Glauber dynamics of the Ising ferromagnet in a field on the diamond lattice

Every site of the diamond lattice (each site has 4 neighbours) has a spin + or −. A configuration's weight has a factor 3/2 per bond with equal spins and 3 per +. At rate 1 each site is redrawn given the rest. Bound the generator's least nonzero decay rate Δ, for all large periodic systems whose sides are multiples of 6 cells.

All bounds and ranges are rounded outwards (lower limits down, upper ones up). The percentage width comes from the printed bounds.

Dobrushin's bound. A one-site difference between two coupled copies heals at rate 1. It spreads to a neighbour no faster than its influence, the total variation by which it changes that neighbour's law. So Δ ≥ 1 − Σ influence. Throughout, outside neighbours are treated as independent, even if shared or adjacent, which only adds cases. A site's law, as one neighbour (the partner) changes, with one row for each value of its odds:
other neighbours | odds +:− without the partner | P(+) if the partner is +, − | influence
+++ | 81:8 | 243/259, 27/31 | 540/8029
++− | 9:2 | 27/31, 3/4 | 15/124
+−− | 2:1 | 3/4, 4/7 | 5/28
−−− | 8:9 | 4/7, 16/43 | 60/301
Here 1 − (4·60/301) gives Δ ≥ 61/301.

Pairs. Minus the generator is a sum H of projectors hₓ = 1 − (conditional average over site x), which commute unless adjacent, so H² ≥ H + Σ{h,h′} over bonds. Also {h,h′} ≥ −c(h + h′), with c the two sites' maximal correlation given the rest. The largest distinct values:
their odds without each other | joint weights | c²
8:9, 8:9 | [[64,48], [48,81]] | 2880²/(112·129·112·129) = 3600/90601
So the largest c equals the largest influence, and this gains nothing on Dobrushin.

The coefficient of h may depend on the other sites, which h leaves alone. An exact check shows {h,h′} + ah + a′h′ ≥ 0 with these a, listed by the site's odds without its partner, for partner +, −:
81:8 → 0.14, −0.01; 9:2 → 0.19, 0.01; 2:1 → 0.27, 0.06; 8:9 → 0.39, 0.14
Over its bonds, a site's a add up to 4·0.14 = 0.56 amid ++++; −0.01 + 3·0.19 = 0.56 amid +++−; 2·0.01 + 2·0.27 = 0.56 amid ++−−; 3·0.06 + 0.39 = 0.57 amid +−−−; 4·0.14 = 0.56 amid −−−−. The largest possible sum is 0.57, so Δ ≥ 0.43.

Clusters. A semidefinite program shares the products in H² among the bonds and the connected sets of k sites, so that each set's Σb{h,h′} + Σah is ≥ 0 for every boundary. Then Δ ≥ 1 − Σa, summed over the sets that contain a site.
k | shapes | boundary cases | Δ ≥ (each a constant) | Δ ≥ (each a depends on the neighbours) | unknowns in the latter | seconds
2 | 1 | 10 | 0.202 | 0.459 | 8 | 0.01
3 | 1 | 40 | 0.223 | 0.521 | 27 | 0.08
4 | 2 | 128 | 0.265 | 0.586 | 50 | 0.7
5 | 3 | 519 | 0.322 | 0.641 | 105 | 21
Without the positive products of non-neighbours, k = 5 gives 0.497.

Upper bound. Δ ≤ ⟨H²⟩/⟨H⟩ for any test function. Take Σεₓuₓ, with u = 1, −1 on +, − and ε of one sign. With dₓ = hₓuₓ, the ratio is 1 + 2Σ_bonds Re(ε*ε′)⟨dd′⟩/Σ_sites |ε|²⟨d²⟩. Each average lies between its extremes over all boundary conditions of a surrounding patch:
patch | ⟨d²⟩ | ⟨dd′⟩ | Δ ≤
8 sites (0.01 s) | 0.296 to 0.631 | −0.0905 to −0.0233 | 0.853
10 sites (0.01 s) | 0.298 to 0.585 | −0.0839 to −0.0235 | 0.840
14 sites (0.02 s) | 0.303 to 0.499 | −0.069 to −0.0239 | 0.809
20 sites (0.5 s) | 0.307 to 0.411 | −0.0507 to −0.0245 | 0.762
Per cell, the last is 1 + (−8·0.0245)/(2·0.411). So 0.641 ≤ Δ ≤ 0.762, a width of 16% of the upper bound.